Which cubic operators a lower bound can do without

Example 1: aminocarbene with its C–N bond stretched to 2.15 Å, in 6-31G

Aminocarbene (CH₃N, SMILES [CH]N), with its C–N bond stretched from 1.30 to 2.15 Å. Its nuclei are fixed at these points, in Å:
C 0.27 −1.228 0
N −0.09 0.892 0
H3 −0.697 −1.772 0
H4 −0.997 1.373 0
H5 0.706 1.519 0
We keep 12 electrons in 22 localized RHF/6-31G orbitals, and freeze 4 core electrons. Filled in Hartree–Fock: 1 = sp(C), 2 = σ(C–N), 3 = σ(C–H3), 4 = pz(N), 5 = σ(N–H4), 6 = σ(N–H5). Empty: 7 = pz(C), 8 = σ*(C–N), 9 = σ*(C–H3), 10 = σ*(N–H4), 11 = σ*(N–H5). Outer (empty, and beyond the valence shells): 12–15 = s, px, py, pz on C; 16–19 = s, px, py, pz on N; 20 = s on H3; 21 = s on H4; 22 = s on H5.

H is the Hamiltonian in these orbitals, defined by its integrals rounded to doubles, and E₀ is its lowest singlet energy, in this finite basis and not the continuum. Energies are in millihartree, measured from the Hartree–Fock energy, rounded to −93.74347 hartree. Hartree–Fock means the solution that our iterations reach, which need not be the lowest. Bounds are proved, rounding errors included, and other numbers are only computed. The bounds are rounded outwards, and the windows between them come from the printed numbers. A solve can stop short of its optimum, usually by under 0.1 millihartree, so two solves of the same program can differ slightly.

A lower bound L comes from a semidefinite program that writes H − L as a sum of squares, plus terms that vanish at this electron number and spin. The P, Q and G conditions supply the squares O†O in which O is a sum of terms a_p a_q (P), of terms a†_p a†_q (Q), or of terms a†_p a_q and a constant (G). The T2′ condition supplies (C + u)†(C + u) + (C + v)(C + v)†, whose three-body parts cancel. Here C is a sum of cubic terms a†_p a_q a_r, and u and v are sums of single annihilators. We use the doublet part of T2′, in which C has spin ½ and is a sum of terms E_pq a_r, where E_pq = a†_p↑ a_q↑ + a†_p↓ a_q↓. The dual program minimizes the energy over one- and two-electron density matrices that give the vanishing terms a zero mean and no allowed square a negative one. No real state need have these relaxed density matrices. A square's mean is a quadratic form in its coefficients, so each condition says that this form's matrix has no negative eigenvalue. To write it, we normal-order the terms with respect to Hartree–Fock, and count distinct products of spin-orbital operators as orthonormal.

An upper bound comes from a trial state, for which we try two or more choices of orbitals and starting point, suggested by a rough solve with T2′, and keep the most promising. Apart from the bound, we compute the state's second-order perturbation correction, from a random sample of its terms if there are too many to sum.

A selected-CI trial state of about 1 million determinants in localized orbitals gives E₀ ≤ −257.2, and second-order perturbation theory would lower its energy by 0.73. P, Q and G give E₀ ≥ −329.1, so the window between the bounds is 71.9 wide.

The whole T2′ matrix has rows for 22³ = 10648 index triples pqr. It gives E₀ ≥ −264.0, a window of 6.8. We now shrink it. Each round tries removing each of several sets of triples, solves again, and keeps the removal that loses least per triple. We stop after 11 rounds, or sooner if we have lost 40% of the whole matrix's gain or have fewer than four candidates.

The sets are built from these groups of orbitals. A group's change in occupation is the sum of |occupation − Hartree–Fock occupation| over its orbitals.
group | orbitals | change in occupation in the trial state
sp(C) | 1 | 0.083
σ(C–N) | 2, 8 | 0.275
σ(C–H3) | 3, 9 | 0.063
pz(N) | 4 | 0.337
N–H bonds | 5, 6, 10, 11 | 0.142
pz(C) | 7 | 0.345
outer(heavy atoms) | 12–19 | 0.055
outer(H) | 20–22 | 0.008

Two measures of a set come from the present certificate, before any new solve. Its weight is its share of the squared coefficients of all the cubic terms. Its deletion cost is the mean that the squares would have at the relaxed density matrices, where they now vanish, if we just deleted those terms.

We consider the sets of triples with at least k indices in a union of up to k groups, for k = 1, 2 or 3. A round's candidates are those that hold between 5% and 60% of the remaining triples, counting as one any that would remove the same triples. We measure them all, or a random 50 if there are more. If there are more than eight, we try the five with the lowest ratio of deletion cost to (triples removed)^1.5, and three others at random.

Round 1, with 10648 triples. We try 8 of the 65 candidates.
set | triples | weight | deletion cost
(a) at least one index in outer(H) | 3789 | 23% | 10.3
(b) all three indices in σ(C–N) ∪ outer(heavy atoms) | 1000 | 11% | 22.0
(c) at least two indices in σ(C–H3) ∪ outer(heavy atoms) | 4600 | 42% | 38.7
(d) all three indices in pz(C) ∪ outer(heavy atoms) | 729 | 7.0% | 6.5
(e) all three indices in outer(heavy atoms) ∪ outer(H) | 1331 | 3.1% | 0.58
(f) at least two indices in outer(heavy atoms) ∪ outer(H) | 5324 | 45% | 17.3
(g) all three indices in σ(C–H3) ∪ N–H bonds ∪ outer(H) | 729 | 17% | 49.6
(h) all three indices in pz(C) ∪ outer(heavy atoms) ∪ outer(H) | 1728 | 10% | 8.0
Losses (here and below, from the unrounded bounds), smallest first: (e) 0.24, (d) 1.1, (h) 1.3, (b) 7.0, (a) 10.2, (f) 10.4, (g) 12.6, (c) 20.8.
We remove (e), which leaves E₀ ≥ −264.3, a window of 7.1.

Round 2, with 9317 triples. We try 8 of the 61 candidates.
set | triples | weight | deletion cost
(a) at least two indices in outer(heavy atoms) | 2112 | 28% | 10.5
(b) at least two indices in sp(C) ∪ outer(heavy atoms) | 2800 | 35% | 35.3
(c) at least two indices in σ(C–H3) ∪ N–H bonds | 1944 | 31% | 75.4
(d) at least two indices in σ(C–H3) ∪ outer(heavy atoms) | 3512 | 41% | 37.0
(e) at least two indices in N–H bonds ∪ outer(heavy atoms) | 4960 | 54% | 75.3
(f) at least two indices in outer(heavy atoms) ∪ outer(H) | 3993 | 43% | 14.7
(g) all three indices in σ(C–N) ∪ N–H bonds ∪ outer(heavy atoms) | 2232 | 26% | 74.7
(h) all three indices in pz(N) ∪ pz(C) ∪ outer(heavy atoms) | 488 | 12% | 24.1
Losses, smallest first: (h) 5.7, (a) 7.0, (f) 10.2, (b) 16.6, (d) 20.7, (g) 28.2, (c) 36.4, (e) 38.6.
We remove (f), which leaves E₀ ≥ −274.5, a window of 17.3.

Round 3, with 5324 triples. We try 8 of the 49 candidates.
set | triples | weight | deletion cost
(a) at least one index in σ(C–H3) | 1922 | 25% | 30.4
(b) at least one index in outer(heavy atoms) | 2904 | 37% | 45.6
(c) at least one index in outer(H) | 1089 | 8.6% | 7.9
(d) at least two indices in sp(C) ∪ N–H bonds | 1400 | 43% | 60.9
(e) at least two indices in σ(C–H3) ∪ outer(heavy atoms) | 1112 | 21% | 23.4
(f) all three indices in N–H bonds ∪ outer(heavy atoms) | 448 | 19% | 29.3
(g) at least two indices in N–H bonds ∪ outer(heavy atoms) | 2272 | 43% | 56.9
(h) all three indices in σ(C–N) ∪ σ(C–H3) ∪ outer(heavy atoms) | 448 | 15% | 28.9
Losses, smallest first: (c) 6.9, (f) 13.1, (e) 13.4, (h) 14.0, (a) 22.4, (g) 30.3, (b) 30.4, (d) 32.0.
We remove (c), which leaves E₀ ≥ −281.4, a window of 24.2.

Round 4, with 4235 triples. We try 8 of the 54 candidates.
set | triples | weight | deletion cost
(a) at least one index in sp(C) | 835 | 20% | 32.2
(b) at least one index in σ(C–N) | 1562 | 29% | 61.6
(c) at least one index in σ(C–H3) | 1562 | 26% | 25.6
(d) all three indices in σ(C–N) ∪ N–H bonds | 216 | 19% | 37.1
(e) at least two indices in σ(C–N) ∪ outer(heavy atoms) | 1076 | 17% | 37.9
(f) at least two indices in σ(C–H3) ∪ N–H bonds | 1620 | 51% | 50.8
(g) at least two indices in σ(C–H3) ∪ outer(heavy atoms) | 1076 | 21% | 19.5
(h) at least two indices in N–H bonds ∪ outer(heavy atoms) | 2128 | 43% | 47.4
Losses, smallest first: (g) 12.2, (d) 16.8, (a) 19.4, (c) 20.3, (e) 21.2, (h) 26.2, (f) 31.5, (b) 36.6.
We remove (g), which leaves E₀ ≥ −293.6, a window of 36.4.

Of the 65.1 that the whole matrix gains over P, Q and G, 88% of the triples keep 100% and 30% of the triples keep 55%.

Example 2: aminoacetonitrile with its N1–H6 bond stretched to 1.20 Å, in the valence orbitals of 6-31G

The definitions and methods carry over from above, with every symbol now referring to this example.

Aminoacetonitrile (C₂H₄N₂, SMILES NCC#N, with its heavy atoms numbered from the left), with its N1–H6 bond stretched from 1.01 to 1.20 Å. Its nuclei are fixed at these points, in Å:
N1 −0.026 0.414 −1.525
C2 0.017 −0.649 −0.532
C3 0.004 −0.152 0.832
N4 −0.01 0.334 1.867
H5 −0.867 0.972 −1.417
H6 0.918 1.145 −1.405
H7 0.927 −1.239 −0.687
H8 −0.85 −1.304 −0.68
We keep 22 electrons in 20 localized RHF/6-31G valence orbitals, freeze 8 core electrons and leave out everything beyond the span of the intrinsic atomic orbitals (built on a minimal ANO-RCC basis). Filled in Hartree–Fock: 1 = sp(N1), 2 = σ(N1–C2), 3 = σ(N1–H5), 4 = σ(N1–H6), 5 = σ(C2–C3), 6 = σ(C2–H7), 7 = σ(C2–H8), 8 = σ(C3–N4), 9 = π(C3–N4), 10 = π′(C3–N4), 11 = sp(N4). Empty: 12 = σ*(N1–C2), 13 = σ*(N1–H5), 14 = σ*(N1–H6), 15 = σ*(C2–C3), 16 = σ*(C2–H7), 17 = σ*(C2–H8), 18 = σ*(C3–N4), 19 = π*(C3–N4), 20 = π*′(C3–N4).

Energies are in millihartree, measured from the Hartree–Fock energy, rounded to −186.83018 hartree.

A selected-CI trial state of about 1 million determinants in localized orbitals gives E₀ ≤ −278.6, and second-order perturbation theory would lower its energy by 0.46. P, Q and G give E₀ ≥ −355.3, so the window between the bounds is 76.7 wide.

The whole T2′ matrix has rows for 20³ = 8000 index triples pqr. It gives E₀ ≥ −281.7, a window of 3.1. We now shrink it.

We sort the orbitals into classes: c = 9, 10, 19, 20 (most correlated, with an occupation in the trial state more than 0.06 from Hartree–Fock's); f = 1–8, 11 (other filled); e = 12–18 (other empty). A pattern such as e†ce stands for the terms a†_p a_q a_r with p in e, one of q and r in c and the other in e, and ∗ is any orbital.

We consider the patterns with at most one ∗.

Round 1, with 8000 triples. We try 8 of the 23 candidates.
set | triples | weight | deletion cost
c†fe | 504 | 1.0% | 0.31
c†e∗ | 924 | 5.6% | 13.0
f†cf | 648 | 8.3% | 3.1
f†f∗ | 2511 | 45% | 24.5
f†e∗ | 2079 | 20% | 72.0
e†c∗ | 1008 | 4.2% | 6.2
e†fe | 882 | 19% | 13.9
∗†fe | 2520 | 38% | 24.8
Losses (here and below, from the unrounded bounds), smallest first: c†fe 0.23, f†cf 0.94, e†fe 1.4, e†c∗ 2.0, c†e∗ 2.6, f†e∗ 7.3, f†f∗ 8.0, ∗†fe 8.8.
We remove c†fe, which leaves E₀ ≥ −282.0, a window of 3.4.

Round 2, with 7496 triples. We try 8 of the 23 candidates.
set | triples | weight | deletion cost
c†c∗ | 576 | 16% | 69.5
f†cf | 648 | 8.8% | 3.1
f†ff | 729 | 19% | 10.5
f†fe | 1134 | 18% | 10.0
f†f∗ | 2511 | 46% | 24.4
e†c∗ | 1008 | 5.1% | 6.4
∗†ce | 1120 | 8.7% | 21.8
∗†fe | 2016 | 37% | 24.2
Losses, smallest first: f†ff 1.0, f†cf 1.1, f†fe 1.7, e†c∗ 2.7, ∗†ce 5.0, f†f∗ 8.4, ∗†fe 8.5, c†c∗ 9.8.
We remove f†ff, which leaves E₀ ≥ −283.0, a window of 4.4.

Round 3, with 6767 triples. We try 8 of the 23 candidates.
set | triples | weight | deletion cost
c†e∗ | 420 | 6.8% | 15.0
f†fe | 1134 | 37% | 26.7
e†cf | 504 | 0.2% | 2.5
e†c∗ | 1008 | 7.1% | 7.4
e†ff | 567 | 0.8% | 33.1
e†fe | 882 | 3.8% | 2.0
∗†cf | 1440 | 15% | 18.8
∗†fe | 2016 | 41% | 28.6
Losses, smallest first: e†cf 0.86, e†fe 1.1, e†c∗ 2.9, c†e∗ 3.4, e†ff 3.7, f†fe 5.8, ∗†cf 7.8, ∗†fe 11.8.
We remove e†fe, which leaves E₀ ≥ −284.0, a window of 5.4.

Round 4, with 5885 triples. We try 8 of the 23 candidates.
set | triples | weight | deletion cost
c†ff | 324 | 0.1% | 2.2
f†cf | 648 | 11% | 6.5
f†e∗ | 2079 | 44% | 113
e†cf | 504 | 0.2% | 2.4
e†ce | 392 | 5.7% | 5.0
e†c∗ | 1008 | 6.5% | 7.5
∗†cc | 320 | 6.2% | 52.7
∗†cf | 1440 | 14% | 18.6
Losses, smallest first: e†cf 0.98, c†ff 1.2, e†ce 1.5, f†cf 2.0, e†c∗ 3.3, ∗†cc 8.4, ∗†cf 8.4, f†e∗ 21.6.
We remove e†cf, which leaves E₀ ≥ −285.0, a window of 6.4.

Round 5, with 5381 triples. We try 8 of the 22 candidates.
set | triples | weight | deletion cost
c†ff | 324 | 0.1% | 1.7
f†cf | 648 | 10% | 6.3
f†c∗ | 1296 | 12% | 20.6
e†c∗ | 504 | 5.4% | 5.6
∗†cc | 320 | 8.0% | 49.5
∗†cf | 936 | 13% | 15.6
∗†ce | 1120 | 12% | 29.8
∗†ee | 980 | 24% | 96.9
Losses, smallest first: c†ff 1.0, f†cf 1.9, e†c∗ 2.4, ∗†cf 7.4, ∗†cc 9.1, f†c∗ 10.9, ∗†ce 12.0, ∗†ee 14.5.
We remove f†cf, which leaves E₀ ≥ −287.0, a window of 8.4.

Round 6, with 4733 triples. We try 8 of the 19 candidates.
set | triples | weight | deletion cost
c†cf | 288 | 5.0% | 10.7
c†ff | 324 | 0.1% | 1.7
c†f∗ | 612 | 5.2% | 12.4
e†ce | 392 | 0.8% | 0.37
e†c∗ | 504 | 1.7% | 1.2
e†e∗ | 735 | 27% | 21.3
∗†ce | 1120 | 10% | 24.5
∗†ff | 891 | 0.6% | 20.6
Losses, smallest first: e†ce 0.89, c†ff 1.3, e†c∗ 2.0, c†cf 5.5, e†e∗ 6.0, ∗†ff 6.3, c†f∗ 6.7, ∗†ce 12.4.
We remove e†ce, which leaves E₀ ≥ −287.8, a window of 9.2.

Round 7, with 4341 triples. We try 8 of the 17 candidates.
set | triples | weight | deletion cost
c†ff | 324 | 0.1% | 1.5
c†f∗ | 612 | 5.4% | 12.1
f†ce | 504 | 0.5% | 9.1
f†c∗ | 648 | 2.3% | 13.8
f†fe | 1134 | 49% | 34.6
e†ee | 343 | 26% | 20.4
∗†ce | 728 | 9.1% | 24.1
∗†ff | 891 | 0.7% | 21.0
Losses, smallest first: c†ff 1.3, e†ee 5.1, ∗†ff 6.5, f†ce 7.0, c†f∗ 7.2, f†c∗ 9.3, f†fe 10.6, ∗†ce 11.5.
We remove c†ff, which leaves E₀ ≥ −289.1, a window of 10.5.

Round 8, with 4017 triples. We try 8 of the 14 candidates.
set | triples | weight | deletion cost
c†e∗ | 420 | 8.2% | 16.3
f†ce | 504 | 0.6% | 10.7
f†c∗ | 648 | 3.0% | 16.2
f†fe | 1134 | 52% | 34.9
f†ee | 441 | 2.2% | 74.6
f†e∗ | 2079 | 54% | 119
e†ff | 567 | 0.5% | 16.8
e†ee | 343 | 25% | 18.6
Losses, smallest first: e†ff 5.1, e†ee 5.4, c†e∗ 8.7, f†ce 9.9, f†fe 10.8, f†c∗ 12.8, f†ee 15.1, f†e∗ 31.5.
We remove e†ff, which leaves E₀ ≥ −294.3, a window of 15.7.

Round 9, with 3450 triples. We try 8 of the 13 candidates.
set | triples | weight | deletion cost
c†ce | 224 | 6.1% | 14.4
c†ee | 196 | 0.2% | 1.3
f†ce | 504 | 0.6% | 10.4
f†c∗ | 648 | 3.1% | 16.3
f†fe | 1134 | 58% | 33.9
∗†cc | 320 | 6.0% | 46.7
∗†ce | 728 | 6.8% | 24.9
∗†ee | 980 | 24% | 90.6
Losses, smallest first: c†ee 2.2, c†ce 8.4, ∗†cc 12.2, f†ce 13.0, f†fe 14.2, f†c∗ 16.7, ∗†ce 18.1, ∗†ee 32.2.
We remove c†ee, which leaves E₀ ≥ −296.5, a window of 17.9.

Round 10, with 3254 triples. We try 8 of the 11 candidates.
set | triples | weight | deletion cost
c†cf | 288 | 6.0% | 7.5
c†ce | 224 | 5.8% | 13.7
f†ce | 504 | 0.6% | 9.8
f†c∗ | 648 | 4.1% | 16.0
f†fe | 1134 | 59% | 35.4
f†ee | 441 | 2.5% | 76.1
∗†cc | 320 | 6.9% | 44.4
∗†ce | 728 | 6.4% | 23.6
Losses, smallest first: c†cf 5.9, c†ce 7.8, ∗†cc 12.2, f†ce 12.3, f†fe 14.7, f†c∗ 15.9, ∗†ce 17.2, f†ee 26.3.
We remove f†fe, which leaves E₀ ≥ −311.2, a window of 32.6.

Of the 73.6 that the whole matrix gains over P, Q and G, 85% of the triples keep 98%, 50% of the triples keep 90% and 26% of the triples keep 60%.

Example 3: acrylonitrile with its C2–C3 bond stretched to 2.35 Å, in the valence orbitals of 6-31G

The definitions and methods carry over from above, with every symbol now referring to this example.

Acrylonitrile (C₃H₃N, SMILES C=CC#N, with its heavy atoms numbered from the left), with its C2–C3 bond stretched from 1.41 to 2.35 Å. Its nuclei are fixed at these points, in Å:
C1 0.229 −2.003 0
C2 −0.634 −0.994 0
C3 0.052 1.254 0
N 0.376 2.353 0
H5 1.294 −1.835 0
H6 −0.103 −3.028 0
H7 −1.705 −1.148 0
We keep 20 electrons in 19 localized RHF/6-31G valence orbitals, freeze 8 core electrons and leave out everything beyond the span of the intrinsic atomic orbitals (built on a minimal ANO-RCC basis). Filled in Hartree–Fock: 1 = σ(C1–C2), 2 = πz(C1–C2), 3 = σ(C1–H5), 4 = σ(C1–H6), 5 = σ(C2–C3), 6 = σ(C2–H7), 7 = σ(C3–N), 8 = π(C3–N), 9 = πz(C3–N), 10 = sp(N). Empty: 11 = σ*(C1–C2), 12 = πz*(C1–C2), 13 = σ*(C1–H5), 14 = σ*(C1–H6), 15 = σ*(C2–C3), 16 = σ*(C2–H7), 17 = σ*(C3–N), 18 = π*(C3–N), 19 = πz*(C3–N).

Energies are in millihartree, measured from the Hartree–Fock energy, rounded to −169.52791 hartree.

A selected-CI trial state of about 2 million determinants in localized orbitals gives E₀ ≤ −312.0, and second-order perturbation theory would lower its energy by 0.19. P, Q and G give E₀ ≥ −398.6, so the window between the bounds is 86.6 wide.

The whole T2′ matrix has rows for 19³ = 6859 index triples pqr. It gives E₀ ≥ −316.2, a window of 4.2. We now shrink it.

We sort the orbitals into classes: b = 3, 4, 6 (filled bonds to H); B = 13, 14, 16 (empty antibonds to H); f = 1, 2, 5, 7–10 (other filled); e = 11, 12, 15, 17–19 (other empty). A pattern such as e†be stands for the terms a†_p a_q a_r with p in e, one of q and r in b and the other in e, and ∗ is any orbital.

We consider the patterns with at most one ∗.

Round 1, with 6859 triples. We try 8 of the 22 candidates.
set | triples | weight | deletion cost
b†f∗ | 651 | 4.9% | 3.7
f†b∗ | 735 | 2.6% | 3.8
f†B∗ | 735 | 1.7% | 6.9
f†fe | 588 | 21% | 38.0
e†B∗ | 630 | 2.3% | 3.3
∗†be | 684 | 8.7% | 9.6
∗†Bf | 798 | 5.8% | 6.0
∗†ff | 931 | 14% | 103
Losses (here and below, from the unrounded bounds), smallest first: e†B∗ 0.65, b†f∗ 0.81, f†b∗ 0.81, ∗†Bf 1.0, f†B∗ 1.4, ∗†be 1.8, f†fe 4.3, ∗†ff 9.5.
We remove e†B∗, which leaves E₀ ≥ −316.8, a window of 4.8.

Round 2, with 6229 triples. We try 8 of the 25 candidates.
set | triples | weight | deletion cost
b†f∗ | 651 | 6.3% | 5.2
B†f∗ | 651 | 6.6% | 9.7
B†e∗ | 576 | 7.1% | 6.6
f†b∗ | 735 | 2.7% | 3.8
f†B∗ | 735 | 0.8% | 5.9
f†fe | 588 | 20% | 36.9
∗†Bf | 546 | 6.5% | 5.5
∗†fe | 1596 | 31% | 57.8
Losses, smallest first: f†b∗ 0.99, b†f∗ 1.1, ∗†Bf 1.1, B†e∗ 1.9, f†B∗ 3.0, B†f∗ 3.3, f†fe 4.5, ∗†fe 16.5.
We remove f†b∗, which leaves E₀ ≥ −317.8, a window of 5.8.

Round 3, with 5494 triples. We try 8 of the 26 candidates.
set | triples | weight | deletion cost
b†B∗ | 315 | 3.1% | 13.2
b†f∗ | 651 | 7.0% | 5.7
B†e∗ | 576 | 7.7% | 7.1
f†Bf | 294 | 0.4% | 0.59
f†B∗ | 609 | 0.6% | 5.8
∗†bf | 504 | 5.9% | 15.6
∗†Bf | 546 | 6.4% | 5.6
∗†ee | 684 | 15% | 87.4
Losses, smallest first: f†Bf 0.42, ∗†Bf 1.7, b†f∗ 2.0, B†e∗ 2.2, b†B∗ 3.2, f†B∗ 3.4, ∗†bf 6.2, ∗†ee 6.6.
We remove f†Bf, which leaves E₀ ≥ −318.3, a window of 6.3.

Round 4, with 5200 triples. We try 8 of the 24 candidates.
set | triples | weight | deletion cost
b†f∗ | 651 | 7.2% | 6.0
B†b∗ | 315 | 8.0% | 29.1
B†f∗ | 651 | 6.5% | 9.5
B†e∗ | 576 | 7.6% | 7.1
e†b∗ | 522 | 0.7% | 9.4
∗†be | 432 | 7.6% | 7.2
∗†Be | 468 | 6.2% | 12.9
∗†fe | 1596 | 31% | 58.0
Losses, smallest first: b†f∗ 2.3, B†e∗ 2.3, ∗†be 2.6, B†f∗ 3.7, ∗†Be 4.5, e†b∗ 5.8, B†b∗ 6.1, ∗†fe 17.8.
We remove b†f∗, which leaves E₀ ≥ −320.5, a window of 8.5.

Round 5, with 4549 triples. We try 8 of the 25 candidates.
set | triples | weight | deletion cost
B†B∗ | 315 | 15% | 12.9
B†fe | 252 | 0.6% | 0.47
B†f∗ | 651 | 1.6% | 5.1
B†e∗ | 576 | 7.9% | 7.4
f†e∗ | 1092 | 22% | 108
e†b∗ | 522 | 0.6% | 9.1
∗†be | 432 | 7.9% | 8.0
∗†ff | 784 | 21% | 107
Losses, smallest first: B†fe 0.87, B†e∗ 2.5, B†B∗ 3.0, ∗†be 3.0, B†f∗ 5.3, e†b∗ 6.6, ∗†ff 11.8, f†e∗ 13.9.
We remove B†fe, which leaves E₀ ≥ −321.4, a window of 9.4.

Round 6, with 4297 triples. We try 8 of the 26 candidates.
set | triples | weight | deletion cost
B†f∗ | 399 | 0.8% | 4.6
f†B∗ | 315 | 0.1% | 5.4
f†fe | 588 | 20% | 37.0
f†e∗ | 1092 | 22% | 108
e†be | 216 | 0.4% | 0.64
e†b∗ | 522 | 0.6% | 9.2
e†ee | 216 | 12% | 26.3
∗†be | 432 | 7.9% | 8.0
Losses, smallest first: e†be 0.94, e†ee 1.7, ∗†be 2.9, f†B∗ 3.6, B†f∗ 4.4, f†fe 6.0, e†b∗ 6.9, f†e∗ 14.2.
We remove e†be, which leaves E₀ ≥ −322.3, a window of 10.3.

Round 7, with 4081 triples. We try 8 of the 25 candidates.
set | triples | weight | deletion cost
B†f∗ | 399 | 0.8% | 4.5
B†e∗ | 324 | 7.4% | 7.4
f†Be | 252 | 0.1% | 4.8
f†B∗ | 315 | 0.1% | 5.2
f†fe | 588 | 20% | 36.6
e†fe | 504 | 15% | 37.3
e†f∗ | 1050 | 17% | 114
∗†Be | 468 | 6.6% | 13.7
Losses, smallest first: B†e∗ 2.0, f†Be 3.3, f†B∗ 3.6, B†f∗ 4.5, ∗†Be 5.2, e†fe 5.4, f†fe 6.2, e†f∗ 19.5.
We remove B†e∗, which leaves E₀ ≥ −324.3, a window of 12.3.

Round 8, with 3757 triples. We try 8 of the 25 candidates.
set | triples | weight | deletion cost
b†e∗ | 324 | 1.2% | 4.7
B†f∗ | 399 | 0.7% | 4.6
f†Be | 252 | 0.1% | 4.8
f†B∗ | 315 | 0.1% | 5.1
f†ff | 343 | 28% | 55.7
e†ff | 294 | 1.7% | 74.2
e†e∗ | 720 | 32% | 84.0
∗†Be | 360 | 0.2% | 6.8
Losses, smallest first: f†ff 3.3, f†Be 3.5, f†B∗ 3.8, b†e∗ 4.1, ∗†Be 5.0, B†f∗ 5.1, e†ff 7.0, e†e∗ 11.8.
We remove f†ff, which leaves E₀ ≥ −327.6, a window of 15.6.

Round 9, with 3414 triples. We try 8 of the 23 candidates.
set | triples | weight | deletion cost
b†e∗ | 324 | 1.5% | 5.3
B†B∗ | 207 | 10% | 6.5
B†f∗ | 399 | 0.9% | 4.5
f†B∗ | 315 | 0.2% | 5.0
f†e∗ | 1092 | 49% | 155
e†fe | 504 | 3.8% | 6.7
∗†Be | 360 | 0.2% | 6.9
∗†ff | 441 | 1.5% | 49.0
Losses, smallest first: B†B∗ 3.6, f†B∗ 4.6, e†fe 5.1, B†f∗ 5.3, b†e∗ 5.4, ∗†Be 6.0, ∗†ff 9.8, f†e∗ 22.1.
We remove e†fe, which leaves E₀ ≥ −332.7, a window of 20.7.

Round 10, with 2910 triples. We try 8 of the 21 candidates.
set | triples | weight | deletion cost
b†b∗ | 189 | 9.7% | 5.7
b†e∗ | 324 | 2.0% | 5.0
B†b∗ | 207 | 8.6% | 21.9
B†ff | 147 | 0.0% | 1.2
B†f∗ | 399 | 1.4% | 4.3
f†B∗ | 315 | 0.2% | 4.6
f†fe | 588 | 46% | 82.8
∗†Be | 360 | 0.2% | 6.4
Losses, smallest first: B†ff 1.7, b†b∗ 3.6, f†B∗ 4.6, b†e∗ 5.4, B†f∗ 5.7, ∗†Be 6.2, B†b∗ 6.8, f†fe 16.1.
We remove B†ff, which leaves E₀ ≥ −334.4, a window of 22.4.

Round 11, with 2763 triples. We try 8 of the 19 candidates.
set | triples | weight | deletion cost
b†e∗ | 324 | 2.0% | 5.2
B†B∗ | 207 | 12% | 7.0
B†f∗ | 252 | 1.4% | 3.0
f†B∗ | 315 | 0.2% | 5.5
e†ff | 294 | 1.3% | 38.2
∗†bf | 378 | 0.3% | 8.2
∗†Be | 360 | 0.3% | 6.9
∗†ee | 576 | 30% | 99.0
Losses, smallest first: B†f∗ 4.0, B†B∗ 4.1, f†B∗ 5.6, b†e∗ 5.7, ∗†Be 6.8, ∗†bf 7.5, e†ff 9.8, ∗†ee 19.8.
We remove B†f∗, which leaves E₀ ≥ −338.3, a window of 26.3.

Of the 82.4 that the whole matrix gains over P, Q and G, 76% of the triples keep 97%, 55% of the triples keep 90% and 37% of the triples keep 73%.

Example 4: malononitrile with its C3–C4 bond stretched to 2.95 Å, in the valence orbitals of 6-31G

The definitions and methods carry over from above, with every symbol now referring to this example.

Malononitrile (C₃H₂N₂, SMILES N#CCC#N, with its heavy atoms numbered from the left), with its C3–C4 bond stretched from 1.45 to 2.95 Å. Its nuclei are fixed at these points, in Å:
N1 −0.436 2.571 0
C2 0.269 1.675 0
C3 1.166 0.539 0
C4 −0.383 −1.972 0
N5 −0.98 −2.943 0
H6 1.798 0.575 −0.894
H7 1.798 0.575 0.894
We keep 24 electrons in 22 localized RHF/6-31G valence orbitals, freeze 10 core electrons and leave out everything beyond the span of the intrinsic atomic orbitals (built on a minimal ANO-RCC basis). Filled in Hartree–Fock: 1 = sp(N1), 2 = σ(N1–C2), 3 = π(N1–C2), 4 = πz(N1–C2), 5 = σ(C2–C3), 6 = σ(C3–C4), 7 = σ(C3–H6), 8 = σ(C3–H7), 9 = σ(C4–N5), 10 = πz(C4–N5), 11 = π(C4–N5), 12 = sp(N5). Empty: 13 = σ*(N1–C2), 14 = π*(N1–C2), 15 = πz*(N1–C2), 16 = σ*(C2–C3), 17 = σ*(C3–C4), 18 = σ*(C3–H6), 19 = σ*(C3–H7), 20 = σ*(C4–N5), 21 = πz*(C4–N5), 22 = π*(C4–N5).

Energies are in millihartree, measured from the Hartree–Fock energy, rounded to −223.29766 hartree.

A selected-CI trial state of about 1 million determinants in localized orbitals gives E₀ ≤ −408.4, and second-order perturbation theory would lower its energy by 2.0. P, Q and G give E₀ ≥ −524.5, so the window between the bounds is 116.1 wide.

The whole T2′ matrix has rows for 22³ = 10648 index triples pqr. It gives E₀ ≥ −417.2, a window of 8.8. We now shrink it.

The sets are built from these groups of orbitals. A group's change in occupation is the sum of |occupation − Hartree–Fock occupation| over its orbitals.
group | orbitals | change in occupation in the trial state
sp(N1) | 1 | 0.011
σ(N1–C2) | 2, 13 | 0.034
π(N1–C2) | 3, 4, 14, 15 | 0.308
σ(C2–C3) | 5, 16 | 0.053
σ(C3–C4) | 6, 17 | 0.711
C–H bonds | 7, 8, 18, 19 | 0.110
σ(C4–N5) | 9, 20 | 0.046
π(C4–N5) | 10, 11, 21, 22 | 0.316
sp(N5) | 12 | 0.060

We consider the sets of triples with at least k indices in a union of up to k groups, for k = 1, 2 or 3.

Round 1, with 10648 triples. We try 8 of the 66 candidates.
set | triples | weight | deletion cost
(a) at least one index in σ(C2–C3) | 2648 | 16% | 34.9
(b) at least one index in C–H bonds | 4816 | 22% | 52.7
(c) at least one index in σ(C4–N5) | 2648 | 15% | 32.7
(d) at least one index in π(C4–N5) | 4816 | 28% | 86.8
(e) at least one index in sp(N5) | 1387 | 9.2% | 20.9
(f) at least two indices in π(N1–C2) ∪ π(C4–N5) | 3200 | 37% | 144
(g) at least two indices in C–H bonds ∪ π(C4–N5) | 3200 | 38% | 105
(h) at least two indices in σ(C4–N5) ∪ π(C4–N5) | 1944 | 33% | 81.2
Losses (here and below, from the unrounded bounds), smallest first: (e) 13.3, (c) 24.2, (h) 31.5, (d) 31.8, (a) 38.5, (b) 39.1, (g) 43.9, (f) 47.9.
We remove (d), which leaves E₀ ≥ −449.0, a window of 40.6.

Round 2, with 5832 triples. We try 8 of the 72 candidates.
set | triples | weight | deletion cost
(a) at least one index in sp(N1) | 919 | 8.8% | 13.9
(b) at least one index in σ(N1–C2) | 1736 | 16% | 34.4
(c) at least one index in π(N1–C2) | 3088 | 30% | 106
(d) at least two indices in sp(N1) ∪ σ(C3–C4) | 432 | 12% | 63.9
(e) at least two indices in sp(N1) ∪ σ(C4–N5) | 432 | 19% | 16.2
(f) at least two indices in σ(N1–C2) ∪ C–H bonds | 1512 | 37% | 53.3
(g) at least two indices in σ(C3–C4) ∪ σ(C4–N5) | 736 | 18% | 59.2
(h) at least two indices in σ(C4–N5) ∪ sp(N5) | 432 | 14% | 5.5
Losses, smallest first: (h) 5.7, (e) 9.3, (g) 13.9, (a) 15.5, (d) 15.7, (b) 26.7, (f) 33.5, (c) 51.0.
We remove (h), which leaves E₀ ≥ −454.7, a window of 46.3.

Round 3, with 5400 triples. We try 8 of the 68 candidates.
set | triples | weight | deletion cost
(a) at least one index in sp(N1) | 892 | 11% | 12.9
(b) at least one index in σ(N1–C2) | 1682 | 19% | 33.9
(c) at least one index in σ(C2–C3) | 1682 | 21% | 35.6
(d) at least one index in C–H bonds | 2980 | 34% | 51.3
(e) at least one index in σ(C4–N5) | 1350 | 3.3% | 2.6
(f) at least two indices in π(N1–C2) ∪ σ(C4–N5) | 1264 | 26% | 81.6
(g) at least two indices in C–H bonds ∪ sp(N5) | 1000 | 28% | 38.5
(h) all three indices in sp(N1) ∪ π(N1–C2) ∪ C–H bonds | 729 | 16% | 80.0
Losses, smallest first: (e) 3.0, (a) 14.8, (g) 23.1, (h) 23.6, (f) 25.6, (b) 26.0, (d) 39.3, (c) 40.5.
We remove (e), which leaves E₀ ≥ −457.7, a window of 49.3.

Round 4, with 4050 triples. We try 8 of the 60 candidates.
set | triples | weight | deletion cost
(a) at least one index in sp(N1) | 718 | 12% | 11.5
(b) at least one index in σ(N1–C2) | 1346 | 21% | 32.8
(c) at least one index in σ(C2–C3) | 1346 | 21% | 33.1
(d) at least one index in σ(C3–C4) | 1346 | 53% | 33.6
(e) at least one index in sp(N5) | 675 | 4.4% | 2.0
(f) at least two indices in σ(N1–C2) ∪ π(N1–C2) | 1296 | 45% | 90.5
(g) all three indices in sp(N1) ∪ σ(C2–C3) ∪ C–H bonds | 343 | 12% | 42.8
(h) all three indices in π(N1–C2) ∪ σ(C2–C3) ∪ sp(N5) | 324 | 12% | 57.9
Losses, smallest first: (e) 2.4, (a) 14.1, (h) 18.8, (g) 20.2, (b) 25.2, (d) 25.3, (f) 35.8, (c) 38.8.
We remove (e), which leaves E₀ ≥ −460.1, a window of 51.7.

Of the 107.3 that the whole matrix gains over P, Q and G, 32% of the triples keep 60%.